Raising a lower bound with cutting planes, one fixed square at a time: the out-of-plane π and unpaired electrons of the radical O=N[CH]S

The radical CH₂NOS (SMILES O=N[CH]S). It lies in the xy plane. Bond lengths in Å: O–N 1.22; N–C 1.24. We keep 7 electrons in 5 localized ROHF/6-31G orbitals of the doublet, and freeze the other 32. Filled in the mean field: 1 = pz(O), 2 = πz(N–C), 3 = pz(S). Half filled: 4 = π*(O–N). Empty: 5 = πz*(N–C).

Let a_p and b_p remove an up and a down electron from orbital p, and E_pq = a_p†a_q + b_p†b_q. Then H = Σ h_pq E_pq + ½ Σ (pq|rs) (E_pq E_rs − δ_qr E_ps) is defined by these rounded integrals, with h_pq = h_qp and (pq|rs) = (qp|rs) = (rs|pq). Any others are set to zero. That can drop small repulsion integrals, apart from their mean field, which we add to h. With that and the rounding, this H is only a model of the active space. Energies are in millihartree.
h11 = −2809, h22 = −2451, h33 = −1818, h44 = −2675, h55 = −2106, h12 = −163, h13 = 25, h15 = 95, h23 = −14, h25 = −210, h35 = 111
(11|11) = 736, (11|22) = 308, (11|33) = 162, (11|44) = 585, (11|55) = 343, (22|22) = 516, (22|33) = 224, (22|44) = 351, (22|55) = 501, (33|33) = 459, (33|44) = 174, (33|55) = 238, (44|44) = 598, (44|55) = 372, (55|55) = 512
(12|12) = 12, (14|14) = 26, (15|15) = 54, (23|23) = 6, (24|24) = 8, (25|25) = 153, (35|35) = 18, (45|45) = 11
(11|12) = 23, (11|13) = 8, (11|15) = −127, (11|23) = −12, (11|25) = 73, (11|35) = −29, (22|12) = 8, (22|13) = −12, (22|15) = 53, (22|23) = −8, (22|25) = 42, (22|35) = −48, (33|12) = −9, (33|13) = 3, (33|15) = 20, (33|23) = 7, (33|25) = −34, (33|35) = 43, (44|12) = 24, (44|13) = 3, (44|15) = −74, (44|23) = −15, (44|25) = 89, (44|35) = −32, (55|12) = 5, (55|13) = −10, (55|15) = 42, (55|23) = −5, (55|25) = 30, (55|35) = −47
(12|15) = −4, (12|23) = −7, (12|25) = 41, (12|35) = −2, (13|15) = −6, (13|35) = 3, (14|45) = −7, (15|23) = 2, (15|25) = −13, (15|35) = −5, (23|25) = −27, (24|45) = 6, (25|35) = −10

E₀ is the lowest energy of this finite-basis H for 7 electrons with total spin 1/2. ⟨H⟩ is linear in the moments γ_pq = ⟨E_pq⟩ and Γ(pq|rs) = ⟨E_pq E_rs⟩ − δ_qr γ_ps, the spin-free one- and two-electron reduced density matrices (RDMs). As H is real, we can take the state to be real, with γ_pq = γ_qp and Γ(pq|rs) = Γ(rs|pq) = Γ(qp|sr). Minimizing ⟨H⟩ over all values of the moments that meet a chosen set of necessary conditions is a semidefinite program, and gives a lower bound (the variational 2-RDM method, or bootstrap).

Our operators are the excitations E_pq, the triplet excitations M_pq = √6 b_p†a_q, the singlet pairs S_pq = b_q a_p + b_p a_q, the triplet pairs T_pq = √6 a_q a_p, the hole pairs S† and T†, and c_p = √2 a_p and c†. The square roots only clear fractions. Averaging a state over all directions of its spin leaves γ and Γ unchanged, so we always do so, for trial states too. Then γ and Γ determine the averages of our operators' products, through ⟨a_p†a_q⟩ = γ_pq/2, ⟨a_p†b_r†b_s a_q⟩ = [2Γ(pq|rs) + Γ(ps|rq)]/6 and ⟨a_p†a_r†a_s a_q⟩ = [Γ(pq|rs) − Γ(ps|rq)]/6, and the same with a and b exchanged.

The N-representability conditions that we impose are:
- Sum rules, two for the number of electrons and one for the total spin: Σ γ_pp = 7, Σ_r Γ(pq|rr) = 6γ_pq and Σ Γ(pq|qp) = −12.
- The square O†O has ⟨O†O⟩ ≥ 0 for every real combination O of the operators in a chosen basis, so that their moment matrix ⟨A†B⟩ is positive semidefinite. It has a block for each type of operator, and the constant 1 counts as type E. Complete blocks give the P (S, T), Q (S†, T†) and G (E, M) conditions.

For a cubic operator O, the three-body terms cancel in the anticommutator {O†, O} = O†O + OO†, which we take as its square. So ⟨{O†, O}⟩ ≥ 0 is one more condition on the same moments (Erdahl). Cubic operators in the basis get blocks of their own, with entries ⟨{A†, B}⟩. The blocks Ec and Ma hold the products E_pq c_r (spin 1/2) and M_pq a_r (spin 3/2), and if complete they give the T2 condition. Sc and Ta hold S_pq c_r (spin 1/2) and T_pq a_r (spin 3/2), and give T1. Not all are independent, as S_pq c_r + S_qr c_p + S_rp c_q = 0.

This H is small enough to diagonalize, so we do that first. To make a trial state, we take the main kets of the exact lowest state, and optimize and round their amplitudes. This trial state, which we don't normalize, gives an upper bound. In its kets, pq creates the singlet pair a_p†b_q† + a_q†b_p†, pp creates a_p†b_p†, and a lone p creates a_p†.
ψ = 200|11 22 33 4⟩ − 39|11 33 55 4⟩ − 9|12 33 55 4⟩ − 8|22 33 55 4⟩ + 7|11 33 45 2⟩ − 5|11 23 55 4⟩ − 5|22 33 45 1⟩ − 3|11 22 55 4⟩ + 3|11 25 33 4⟩ − 2|15 22 33 4⟩ − |11 22 45 3⟩
Its energy is U ≈ −10228.546, and its correlation energy, counted from its first ket, is 35. The orbitals hold 1.99, 1.92, 2.00, 1.00 and 0.09 electrons. By the gap we mean U minus the lower bound, and by a gain or loss a rise or fall of the lower bound. We also use E₀ to judge our progress and decide when to stop.

We start with every linear and quadratic operator in the basis. The bound is then −10230.262.

Instead of enlarging the basis, we now add cutting planes: single conditions ⟨{O†, O}⟩ ≥ 0, in which O has up to 4 terms with fixed coefficients. The most violated cut on a few operators is the lowest eigenvector of their moment matrix at the minimizer. We also try 1 − θ times that matrix plus θ times the trial state's, which favours an O that nearly annihilates ψ. The eigenvectors are scaled and rounded to integers.

If the square averages to −v at the minimizer and to s in ψ, then moving the minimizer a fraction v/(v + s) of the way to ψ satisfies the cut. So its gain has the ceiling gap × v/(v + s). At each step we search the cubic operators for small sets that give a violated cut, and shortlist up to ten by cheap estimates that use ψ. We make their cuts for θ = 0, 0.5, 0.8 and 0.95, and discard any that the minimizer satisfies. We try the rest by solving again, and keep the best. Those that we show or work through are picked afterwards: the winner, and a random sample that favours cuts from the same set. Choices are made before rounding, and ties or very near ties are broken arbitrarily. Gains, losses and computed bounds follow from the rounded gaps, so a very small gain or loss shows as zero. Moments, matrix entries, weights and other diagnostics are each rounded from unrounded values, so they can disagree in the last digits, or show as zero when small. Numbers are computed in floating point unless they are called proved. Proved bounds are rounded outwards, and the windows between them come from the printed numbers, as do percentages. By the minimizer we mean the optimal moments, taken near their analytic centre if they aren't unique.

The dual solution is a certificate: it writes ⟨H⟩ as the bound plus nonnegative terms, such as weighted squares. A term's slack is its value in ψ, so the slacks add up to the gap and show where the bound, or ψ, falls short. In a tight certificate, an operator's square can therefore have a large weight only if the operator nearly annihilates ψ. A certificate's split into squares isn't unique, so squares that we quote in different places can come from different splits.

Step 1. The gap is 1.716. We try 26 cuts, and show 8.
Slack in each block or other part of the certificate, leaving out any that rounds to zero: E 0.28, M 0.62, S 0.14, S† 0.38, T† 0.30.
Terms with most slack, taking at most one from each block: the square of M25 + 0.26 M11 − 0.2 M52 + 0.19 M55 + … with weight 67 has 0.38; the square of T14† + 0.22 T24† − 0.07 T34† + … with weight 96 has 0.29.
The minimizer has γ15 = 0.022 (0.004 in ψ; coefficient 190 in ⟨H⟩, counting every term with this moment) and Γ(24|45) = −0.11 (−0.06 in ψ; coefficient 12 in ⟨H⟩). For A = M52a5, B = M12a5, C = M44a5 and D = M42a4,
⟨{A†, A}⟩ = 3γ55 − Γ(22|55) − 2Γ(25|52) − 3Γ(55|55) = 0.0150
⟨{A†, B}⟩ = 3γ15 − Γ(12|25) − 2Γ(15|22) − 3Γ(15|55) = 0.0162, ⟨{B†, B}⟩ = 3γ11 − 2Γ(11|22) − 2Γ(11|55) − Γ(12|21) − Γ(15|51) + Γ(22|55) − Γ(25|52) = 0.029
⟨{A†, C}⟩ = −2Γ(24|45) − Γ(25|44) = 0.233, ⟨{B†, C}⟩ = −Γ(12|44) − 2Γ(14|42) = 0.01, ⟨{C†, C}⟩ = 3γ44 − 3Γ(44|44) − Γ(44|55) − 2Γ(45|54) = 2.99
⟨{A†, D}⟩ = −Γ(44|55) − 2Γ(45|54) = 0.037, ⟨{B†, D}⟩ = −2Γ(14|45) − Γ(15|44) = −0.137, ⟨{C†, D}⟩ = 2Γ(24|45) + Γ(25|44) = −0.23, ⟨{D†, D}⟩ = 3γ44 − Γ(22|44) − 2Γ(24|42) − 3Γ(44|44) = 2.92
In ψ, these entries are 0.0099; 0.0006, 0.0145; 0.123, 0.002, 2.99; −0.006, −0.08, −0.12, 3.00.
θ | O | ⟨{O†, O}⟩ | in ψ | ceiling | gain
0 | 21A − 11B − 2C − D | −7.1 | 8.6 | 0.78 | 0.262
0.5 | 29A − 13B − 2C − D | −13 | 8.9 | 1.02 | 0.405
0.8 | 40A − 13B − 2C − D | −17 | 11 | 1.04 | 0.253
0.95 | 20A − 3B − C | −2.0 | 2.1 | 0.84 | 0.084
0.5 | 12 E45c2 − E41c2 − E45c5 | −6.1 | 2.1 | 1.28 | 0.110
0 | 11 S45c2 − 5 S25c4 − S14c2 − S22c4 | −9.0 | 3.8 | 1.21 | 0.099
0 | 7 S45c2 − 4 S25c4 − S14c2 | −3.4 | 1.8 | 1.12 | 0.078
0.8 | 19 S45c2 + S55c4 | −13 | 5.4 | 1.21 | 0.086
We keep the square of 29 M52a5 − 13 M12a5 − 2 M44a5 − M42a4. Since M12a5 puts an electron into the nearly full pz(O), and its adjoint puts an electron into the nearly full πz(N–C), both nearly annihilate ψ, and its square averages to only 0.014 there.

Step 2. The gap is 1.311. We try 21 cuts, and show 8.
The minimizer has γ55 = 0.093 (0.089 in ψ) and Γ(11|22) = 3.810 (3.829 in ψ). For A = S25c1, B = S22c5, C = S11c5 and D = S35c1,
⟨{A†, A}⟩ = 4 − 2γ11 − 2γ22 − 2γ55 + Γ(11|22) + Γ(11|55) + 2Γ(22|55) + 2Γ(25|52) = 0.0046
⟨{A†, B}⟩ = 2γ12 − 2Γ(12|22) + 2Γ(15|52) = −0.00524, ⟨{B†, B}⟩ = 8 − 8γ22 − 4γ55 + 4Γ(22|22) + 4Γ(22|55) = 0.0234
⟨{A†, C}⟩ = 2γ12 − 2Γ(11|12) − 2Γ(12|55) − 2Γ(15|52) = −0.03823, ⟨{B†, C}⟩ = 4Γ(12|12) = 0.0856, ⟨{C†, C}⟩ = 8 − 8γ11 − 4γ55 + 4Γ(11|11) + 4Γ(11|55) = 0.3013
⟨{A†, D}⟩ = −2γ23 + Γ(11|23) + 2Γ(23|55) + 2Γ(25|53) = 0.0216, ⟨{B†, D}⟩ = −2Γ(12|32) = −0.0021, ⟨{C†, D}⟩ = 2γ13 − 2Γ(11|13) − 2Γ(13|55) − 2Γ(15|53) = 0.0056, ⟨{D†, D}⟩ = 4 − 2γ11 − 2γ33 − 2γ55 + Γ(11|33) + Γ(11|55) + 2Γ(33|55) + 2Γ(35|53) = 0.158
In ψ, these entries are 0.00816; −0.0069, 0.0177; −0.036, 0.0595, 0.309; 0.0205, 0, 0.0046, 0.16.
θ | O | ⟨{O†, O}⟩ | in ψ | ceiling | gain
0 | 6A − 5B + 2C − D | −0.50 | 0.23 | 0.90 | 0.143
0.5 | 7A − 4B + 2C − D | −0.53 | 0.20 | 0.95 | 0.165
0.8 | 13A − 3B + 2C − 2D | −1.0 | 0.26 | 1.04 | 0.144
0.95 | 7A + C − B − D | −0.24 | 0.064 | 1.04 | 0.137
0.8 | 31 E54c5 + 15 E55c4 + 2 E24c5 − E14c5 | −8.1 | 3.9 | 0.88 | 0.003
0.8 | 13 M52a5 − 9 M51a5 − M44a5 | −0.45 | 1.1 | 0.38 | 0.005
0 | 5 S22c5 − 5 S25c1 − 2 S11c5 + 2 S35c2 | −0.45 | 0.24 | 0.86 | 0.136
0 | 7 S25c1 + S11c5 − S35c1 | −0.16 | 0.068 | 0.92 | 0.091
We keep the square of 7 S25c1 − 4 S22c5 + 2 S11c5 − S35c1. Since S11c5 takes an electron from the nearly empty πz*(N–C), and its adjoint puts an electron into the nearly full pz(O), both nearly annihilate ψ, and its square averages to only 0.31 there.

Step 3. The gap is 1.146. We try 24 cuts, and show 9.
Slack by part: E 0.10, M 0.17, S 0.14, S† 0.17, T† 0.18, cuts 0.39.
Terms with most slack: the square of M52a5 − 0.45 M12a5 − 0.07 M44a5 − 0.03 M42a4 with weight 25 has 0.27; the square of T14† + 0.26 T24† + 0.14 T34† + … with weight 61 has 0.17.
The minimizer has Γ(24|45) = −0.091 (−0.060 in ψ; coefficient 12 in ⟨H⟩) and γ15 = 0.014 (0.004 in ψ; coefficient 190 in ⟨H⟩). For A = M52a5, B = M51a5, C = M12a5 and D = M44a5,
⟨{A†, A}⟩ = 3γ55 − Γ(22|55) − 2Γ(25|52) − 3Γ(55|55) = 0.0153
⟨{A†, B}⟩ = −Γ(12|55) − 2Γ(15|52) = −0.00172, ⟨{B†, B}⟩ = 3γ55 − Γ(11|55) − 2Γ(15|51) − 3Γ(55|55) = 0.0100
⟨{A†, C}⟩ = 3γ15 − Γ(12|25) − 2Γ(15|22) − 3Γ(15|55) = 0.0086, ⟨{B†, C}⟩ = −3Γ(12|15) = 0.0022, ⟨{C†, C}⟩ = 3γ11 − 2Γ(11|22) − 2Γ(11|55) − Γ(12|21) − Γ(15|51) + Γ(22|55) − Γ(25|52) = 0.023
⟨{A†, D}⟩ = −2Γ(24|45) − Γ(25|44) = 0.1893, ⟨{B†, D}⟩ = −2Γ(14|45) − Γ(15|44) = −0.1407, ⟨{C†, D}⟩ = −Γ(12|44) − 2Γ(14|42) = 0.001, ⟨{D†, D}⟩ = 3γ44 − 3Γ(44|44) − Γ(44|55) − 2Γ(45|54) = 2.96
In ψ, these entries are 0.0099; −0.0012, 0.0090; 0.001, 0.001, 0.01; 0.123, −0.079, 0.00, 2.99.
θ | O | ⟨{O†, O}⟩ | in ψ | ceiling | gain
0 | 9A − 7B − 2C − D | −0.62 | 1.1 | 0.41 | 0.085
0.5 | 12A − 9B − 2C − D | −1.0 | 1.1 | 0.55 | 0.058
0.8 | 13A − 9B − C − D | −0.86 | 1.1 | 0.50 | 0.033
0.95 | 15A − 10B − C − D | −0.76 | 1.2 | 0.44 | 0.012
0 | 18 E24c2 + 9 E22c4 + E25c4 + E54c2 | −4.2 | 3.6 | 0.62 | 0.008
0 | 12 E42c5 − 2 E41c5 − E42c2 + E45c5 | −2.2 | 1.3 | 0.72 | 0.010
0.95 | 15 M52a5 − 10 M51a5 − M44a5 | −0.58 | 1.2 | 0.37 | 0.007
0.5 | 32 M54a5 + M52a4 | −10 | 1.5 | 1.00 | 0.003
0 | 15 S24c5 − 4 S14c5 − S55c4 | −3.2 | 2.3 | 0.67 | 0.007
We keep the square of 9 M52a5 − 7 M51a5 − 2 M12a5 − M44a5.

Step 4. The gap is 1.061. We try 19 cuts, and show 6.
The minimizer has Γ(12|12) = 0.019 (0.015 in ψ; coefficient 12 in ⟨H⟩). For A = M12a5, B = M11a5, C = M21a5 and D = M42a4,
⟨{A†, A}⟩ = 3γ11 − 2Γ(11|22) − 2Γ(11|55) − Γ(12|21) − Γ(15|51) + Γ(22|55) − Γ(25|52) = 0.019534
⟨{A†, B}⟩ = −3Γ(11|12) + Γ(12|55) − Γ(15|52) = 0.004074, ⟨{B†, B}⟩ = 3γ11 − 3Γ(11|11) − Γ(11|55) − 2Γ(15|51) = 0.02401
⟨{A†, C}⟩ = −3Γ(12|12) = −0.05702, ⟨{B†, C}⟩ = 3γ12 − 3Γ(11|12) − 2Γ(12|55) − Γ(15|52) = −0.0512, ⟨{C†, C}⟩ = 3γ22 − 2Γ(11|22) + Γ(11|55) − Γ(12|21) − Γ(15|51) − 2Γ(22|55) − Γ(25|52) = 0.2301
⟨{A†, D}⟩ = −2Γ(14|45) − Γ(15|44) = −0.1229, ⟨{B†, D}⟩ = 0, ⟨{C†, D}⟩ = 0, ⟨{D†, D}⟩ = 3γ44 − Γ(22|44) − 2Γ(24|42) − 3Γ(44|44) = 2.965
In ψ, these entries are 0.01446; 0.0078, 0.01517; −0.04466, −0.05274, 0.2266; −0.079, 0, 0, 3.00.
θ | O | ⟨{O†, O}⟩ | in ψ | ceiling | gain
0 | 20A + 10B + 7C + D | −2.0 | 1.5 | 0.61 | 0.034
0.5 | 25A + 16B + 9C + D | −3.3 | 1.3 | 0.76 | 0.037
0.8 | 29A + 23B + 11C + D | −4.0 | 1.2 | 0.82 | 0.025
0.95 | 33B + 32A + 14C + D | −3.4 | 1.4 | 0.75 | 0.008
0.95 | 33 E54c5 + 16 E55c4 + 2 E24c5 − E14c5 | −25 | 4.2 | 0.91 | 0.020
0.5 | 13 E54c5 + 6 E55c4 + E24c5 | −3.1 | 1.2 | 0.76 | 0.014
We keep the square of 25 M12a5 + 16 M11a5 + 9 M21a5 + M42a4.

Step 5. The gap is 1.024. We try 21 cuts, and show 8.
The minimizer has Γ(45|54) = −0.055 (−0.041 in ψ; coefficient 11 in ⟨H⟩). For A = E54c5, B = E55c4, C = E14c5 and D = E24c5,
⟨{A†, A}⟩ = 2γ55 + Γ(44|55) + 2Γ(45|54) − Γ(55|55) = 0.081
⟨{A†, B}⟩ = −γ55 − Γ(55|55) = −0.178, ⟨{B†, B}⟩ = 2γ55 + 2Γ(55|55) = 0.356
⟨{A†, C}⟩ = 2γ15 + 2Γ(14|45) − Γ(15|55) = 0.13, ⟨{B†, C}⟩ = −γ15 − Γ(14|45) − Γ(15|55) = −0.06, ⟨{C†, C}⟩ = 2γ11 − Γ(11|55) + 2Γ(14|41) + Γ(44|55) = 1.92
⟨{A†, D}⟩ = 2γ25 + 2Γ(24|45) − Γ(25|55) = −0.19, ⟨{B†, D}⟩ = −γ25 − Γ(24|45) − Γ(25|55) = 0.09, ⟨{C†, D}⟩ = 2γ12 − Γ(12|55) + 2Γ(14|42) = −0.03, ⟨{D†, D}⟩ = 2γ22 − Γ(22|55) + 2Γ(24|42) + Γ(44|55) = 2.00
In ψ, these entries are 0.098; −0.175, 0.350; 0.08, −0.04, 1.92; −0.13, 0.06, −0.02, 1.99.
θ | O | ⟨{O†, O}⟩ | in ψ | ceiling | gain
0 | 14A + 6B − C + D | −4.4 | 1.7 | 0.74 | 0.019
0.5 | 17A + 8B − C + D | −6.7 | 1.5 | 0.84 | 0.021
0.8 | 21A + 10B − C + D | −10 | 1.8 | 0.87 | 0.021
0.95 | 33A + 16B + 2D − C | −25 | 4.2 | 0.88 | 0.021
0.8 | 16 E54c5 + 8 E55c4 + E24c5 | −4.7 | 1.5 | 0.78 | 0.015
0.8 | 17 E45c2 − E41c2 + E42c2 − E45c5 | −6.1 | 2.7 | 0.71 | 0.016
0.8 | 14 M52a5 − 9 M51a5 − M12a5 − M44a5 | −0.046 | 1.1 | 0.041 | 0.000
0.8 | 18 S45c2 − 6 S45c1 − 3 S25c4 + S55c4 | −8.0 | 3.1 | 0.74 | 0.013
We keep the square of 17 E54c5 + 8 E55c4 − E14c5 + E24c5.

Step 6. The gap is 1.003. We try 18 cuts, and show 6.
The minimizer has γ15 = 0.014 (0.004 in ψ; coefficient 190 in ⟨H⟩) and Γ(12|25) = −0.013 (−0.004 in ψ; coefficient 82 in ⟨H⟩). For A = M52a5, B = M51a5, C = M12a5 and D = M44a5,
⟨{A†, A}⟩ = 3γ55 − Γ(22|55) − 2Γ(25|52) − 3Γ(55|55) = 0.01144
⟨{A†, B}⟩ = −Γ(12|55) − 2Γ(15|52) = −0.00143, ⟨{B†, B}⟩ = 3γ55 − Γ(11|55) − 2Γ(15|51) − 3Γ(55|55) = 0.0089
⟨{A†, C}⟩ = 3γ15 − Γ(12|25) − 2Γ(15|22) − 3Γ(15|55) = 0.0073, ⟨{B†, C}⟩ = −3Γ(12|15) = 0.0019, ⟨{C†, C}⟩ = 3γ11 − 2Γ(11|22) − 2Γ(11|55) − Γ(12|21) − Γ(15|51) + Γ(22|55) − Γ(25|52) = 0.0203
⟨{A†, D}⟩ = −2Γ(24|45) − Γ(25|44) = 0.1617, ⟨{B†, D}⟩ = −2Γ(14|45) − Γ(15|44) = −0.105, ⟨{C†, D}⟩ = −Γ(12|44) − 2Γ(14|42) = −0.001, ⟨{D†, D}⟩ = 3γ44 − 3Γ(44|44) − Γ(44|55) − 2Γ(45|54) = 2.97
In ψ, these entries are 0.0099; −0.0012, 0.0090; 0.0006, 0.0006, 0.014; 0.1233, −0.079, 0.002, 2.99.
θ | O | ⟨{O†, O}⟩ | in ψ | ceiling | gain
0 | 13A − 7B − 4C − D | −0.41 | 1.2 | 0.255 | 0.015
0.5 | 14A − 8B − 3C − D | −0.45 | 1.2 | 0.274 | 0.009
0.8 | 15A − 9B − 2C − D | −0.38 | 1.2 | 0.241 | 0.004
0.95 | 15A − 9B − C − D | −0.26 | 1.2 | 0.179 | 0.002
0.8 | 18 E42c5 − 4 E41c5 − E42c2 + E45c5 | −1.5 | 1.6 | 0.49 | 0.010
0 | 10 S22c5 + 7 S15c2 + 3 S55c2 − 2 S11c5 | −0.33 | 0.87 | 0.276 | 0.012
We keep the square of 13 M52a5 − 7 M51a5 − 4 M12a5 − M44a5.

Step 7. The gap is 0.988. We try 15 cuts, and show 7.
The minimizer has γ15 = 0.014 (0.004 in ψ; coefficient 190 in ⟨H⟩) and γ55 = 0.0920 (0.0889 in ψ). For A = S15c2, B = S22c5, C = S55c2 and D = S15c3,
⟨{A†, A}⟩ = 4 − 2γ11 − 2γ22 − 2γ55 + Γ(11|22) + 2Γ(11|55) + 2Γ(15|51) + Γ(22|55) = 0.011133
⟨{A†, B}⟩ = 2γ12 − 2Γ(12|22) − 2Γ(12|55) − 2Γ(15|52) = −0.012867, ⟨{B†, B}⟩ = 8 − 8γ22 − 4γ55 + 4Γ(22|22) + 4Γ(22|55) = 0.02368
⟨{A†, C}⟩ = −4γ15 + 2Γ(15|22) + 4Γ(15|55) = −0.0109, ⟨{B†, C}⟩ = 4γ25 − 4Γ(22|25) − 4Γ(25|55) = −0.0050, ⟨{C†, C}⟩ = 8 − 4γ22 − 8γ55 + 4Γ(22|55) + 4Γ(55|55) = 0.0403
⟨{A†, D}⟩ = −2γ23 + Γ(11|23) + Γ(23|55) = 0.02063, ⟨{B†, D}⟩ = −2Γ(12|32) = −0.00126, ⟨{C†, D}⟩ = 2Γ(15|32) = −0.0005, ⟨{D†, D}⟩ = 4 − 2γ11 − 2γ33 − 2γ55 + Γ(11|33) + 2Γ(11|55) + 2Γ(15|51) + Γ(33|55) = 0.159
In ψ, these entries are 0.00902; −0.00935, 0.01775; −0.0012, −0.0013, 0.034; 0.0203, 0, 0, 0.159.
θ | O | ⟨{O†, O}⟩ | in ψ | ceiling | gain
0 | 7A + 4B + 2C − D | −0.14 | 0.16 | 0.46 | 0.018
0.5 | 8A + 5B + 2C − D | −0.17 | 0.18 | 0.48 | 0.016
0.8 | 7A + 4B − D + C | −0.067 | 0.084 | 0.44 | 0.005
0.95 | 14A + 8B − 2D + C | −0.0065 | 0.29 | 0.022 | 0.000
0 | 13 E42c5 − 3 E41c5 − E42c2 + E45c5 | −0.48 | 1.2 | 0.282 | 0.005
0 | 11 M52a5 − 6 M51a5 − 3 M12a5 − M44a5 | −0.076 | 1.1 | 0.064 | 0.017
0 | 25 S24c5 − 6 S14c5 + S22c4 − S55c4 | −2.3 | 4.8 | 0.32 | 0.008
We keep the square of 7 S15c2 + 4 S22c5 + 2 S55c2 − S15c3.

Step 8. The gap is 0.970. We try 14 cuts, and show 7.
The minimizer has γ44 = 1.007 (1.000 in ψ) and Γ(24|45) = −0.10 (−0.06 in ψ; coefficient 12 in ⟨H⟩). For A = S24c5, B = S14c5, C = S22c4 and D = S55c4,
⟨{A†, A}⟩ = 4 − 2γ22 − 2γ44 − 2γ55 + 2Γ(22|44) + Γ(22|55) + 2Γ(24|42) + Γ(44|55) = 0.013867
⟨{A†, B}⟩ = −2γ12 + 2Γ(12|44) + Γ(12|55) + 2Γ(14|42) = 0.01892, ⟨{B†, B}⟩ = 4 − 2γ11 − 2γ44 − 2γ55 + 2Γ(11|44) + Γ(11|55) + 2Γ(14|41) + Γ(44|55) = 0.0864
⟨{A†, C}⟩ = 2γ25 − 2Γ(22|25) + 2Γ(24|45) = −0.1966, ⟨{B†, C}⟩ = −2Γ(12|52) = −0.0025, ⟨{C†, C}⟩ = 8 − 8γ22 − 4γ44 + 4Γ(22|22) + 4Γ(22|44) = 3.97
⟨{A†, D}⟩ = 2γ25 − 2Γ(24|45) − 2Γ(25|44) − 2Γ(25|55) = 0.19445, ⟨{B†, D}⟩ = 2γ15 − 2Γ(14|45) − 2Γ(15|44) − 2Γ(15|55) = −0.1094, ⟨{C†, D}⟩ = 4Γ(25|25) = −1.49, ⟨{D†, D}⟩ = 8 − 4γ44 − 8γ55 + 4Γ(44|55) + 4Γ(55|55) = 3.977
In ψ, these entries are 0.0143; 0.0181, 0.083; −0.118, 0.00, 3.97; 0.117, −0.074, −1.49, 3.99.
θ | O | ⟨{O†, O}⟩ | in ψ | ceiling | gain
0 | 24A − 6B + C − D | −3.5 | 4.8 | 0.41 | 0.017
0.5 | 29A − 7B + C − D | −5.0 | 5.0 | 0.49 | 0.017
0.8 | 33A − 8B + C − D | −6.0 | 5.6 | 0.50 | 0.014
0.95 | 36A − 9B + C − D | −6.4 | 6.2 | 0.49 | 0.012
0.5 | 15 E42c5 − 3 E41c5 − E42c2 + E45c5 | −1.0 | 1.3 | 0.42 | 0.010
0 | 10 S25c1 − 7 S22c5 − 5 S35c2 + 3 S11c5 | −0.058 | 0.55 | 0.093 | 0.003
0.5 | 19 S24c5 − 5 S14c5 − S55c4 | −0.93 | 2.6 | 0.256 | 0.004
We keep the square of 24 S24c5 − 6 S14c5 + S22c4 − S55c4.

Step 9. The gap is 0.953. We try 5 cuts, and show 4.
The minimizer has Γ(24|45) = −0.10 (−0.06 in ψ; coefficient 12 in ⟨H⟩) and γ15 = 0.009 (0.004 in ψ; coefficient 190 in ⟨H⟩). For A = M52a5, B = M51a5, C = M12a5 and D = M44a5,
⟨{A†, A}⟩ = 3γ55 − Γ(22|55) − 2Γ(25|52) − 3Γ(55|55) = 0.01908
⟨{A†, B}⟩ = −Γ(12|55) − 2Γ(15|52) = −0.002153, ⟨{B†, B}⟩ = 3γ55 − Γ(11|55) − 2Γ(15|51) − 3Γ(55|55) = 0.0143
⟨{A†, C}⟩ = 3γ15 − Γ(12|25) − 2Γ(15|22) − 3Γ(15|55) = 0.00705, ⟨{B†, C}⟩ = −3Γ(12|15) = 0.00135, ⟨{C†, C}⟩ = 3γ11 − 2Γ(11|22) − 2Γ(11|55) − Γ(12|21) − Γ(15|51) + Γ(22|55) − Γ(25|52) = 0.0237
⟨{A†, D}⟩ = −2Γ(24|45) − Γ(25|44) = 0.20743, ⟨{B†, D}⟩ = −2Γ(14|45) − Γ(15|44) = −0.1179, ⟨{C†, D}⟩ = −Γ(12|44) − 2Γ(14|42) = 0.0041, ⟨{D†, D}⟩ = 3γ44 − 3Γ(44|44) − Γ(44|55) − 2Γ(45|54) = 2.971
In ψ, these entries are 0.0099; −0.0012, 0.0090; 0.0006, 0.0006, 0.014; 0.123, −0.079, 0.002, 2.99.
θ | O | ⟨{O†, O}⟩ | in ψ | ceiling | gain
0 | 11A − 6B − 3C − D | −0.078 | 1.1 | 0.063 | 0.014
0.5 | 29 E54c5 + 14 E55c4 + 2 E24c5 − E14c5 | −0.34 | 3.7 | 0.080 | 0.003
0 | 19 S22c5 + 8 S15c2 − 6 S23c5 − 4 S11c5 | −0.060 | 2.0 | 0.028 | 0.000
0 | 11 S22c5 + 7 S15c2 + 4 S35c2 − 2 S11c5 | −0.089 | 0.63 | 0.118 | 0.001
We keep the square of 11 M52a5 − 6 M51a5 − 3 M12a5 − M44a5.

With 9 cuts, the bound is −10229.485 and the gap is 0.939. We stop here, because our limited search finds no candidate that gains much, though a wider one might. These are the cuts' weights in the final certificate, and what each is now worth:
step | gain when added | weight now | loss if removed now
1 | 0.405 | 0 | 0.000
2 | 0.165 | 0.35 | 0.041
3 | 0.085 | 0 | 0.000
4 | 0.037 | 0.028 | 0.050
5 | 0.021 | 0.021 | 0.054
6 | 0.015 | 0 | 0.000
7 | 0.018 | 0.29 | 0.026
8 | 0.017 | 0.0078 | 0.017
9 | 0.014 | 0.20 | 0.014
Putting the cuts' terms into the basis instead (22 more operators), so that the solver can choose the coefficients, leaves a gap of 0.771.

For comparison, we can always take the most violated cut that we find, with θ = 0. To offset the factors √6, we divide the violations in blocks Ma and Ta by 1.5 before comparing them. That gives these cuts and gaps: 11 S45c2 − 5 S25c4 − S14c2 − S22c4 → 1.617; 9 S45c2 − 8 S24c5 − S14c2 − S22c4 → 1.474; 16 S24c5 − 5 S14c5 − 3 S34c5 − S55c4 → 1.466; 15 E54c5 + 7 E55c4 − E14c5 + E24c5 → 1.134; 5 S22c5 + 3 S15c2 − S11c5 + S55c2 → 1.082; 26 S24c5 − 6 S14c5 + S22c4 − S55c4 → 1.062; 11 M52a5 − 8 M51a5 − 4 M12a5 − M44a5 → 1.028; 12 S25c1 − 5 S22c5 + 3 S11c5 − 2 S35c1 → 0.996; 26 M12a5 + 14 M11a5 + 2 M51a2 + M42a4 → 0.980. After as many cuts, the search above had 0.939.

Completing every cubic block would leave a gap of 0.057.

The sum-of-squares certificate for the conditions that we chose, rounded to rational numbers and verified in exact arithmetic, proves E₀ ≥ −10229.486.

With the trial state, we have proved −10229.486 ≤ E₀ ≤ −10228.546, a window of 0.940, or 2.7% of ψ's correlation energy. Our earlier diagonalization gave E₀ ≈ −10228.557, so the lower bound is off by 0.929 and the upper by 0.011.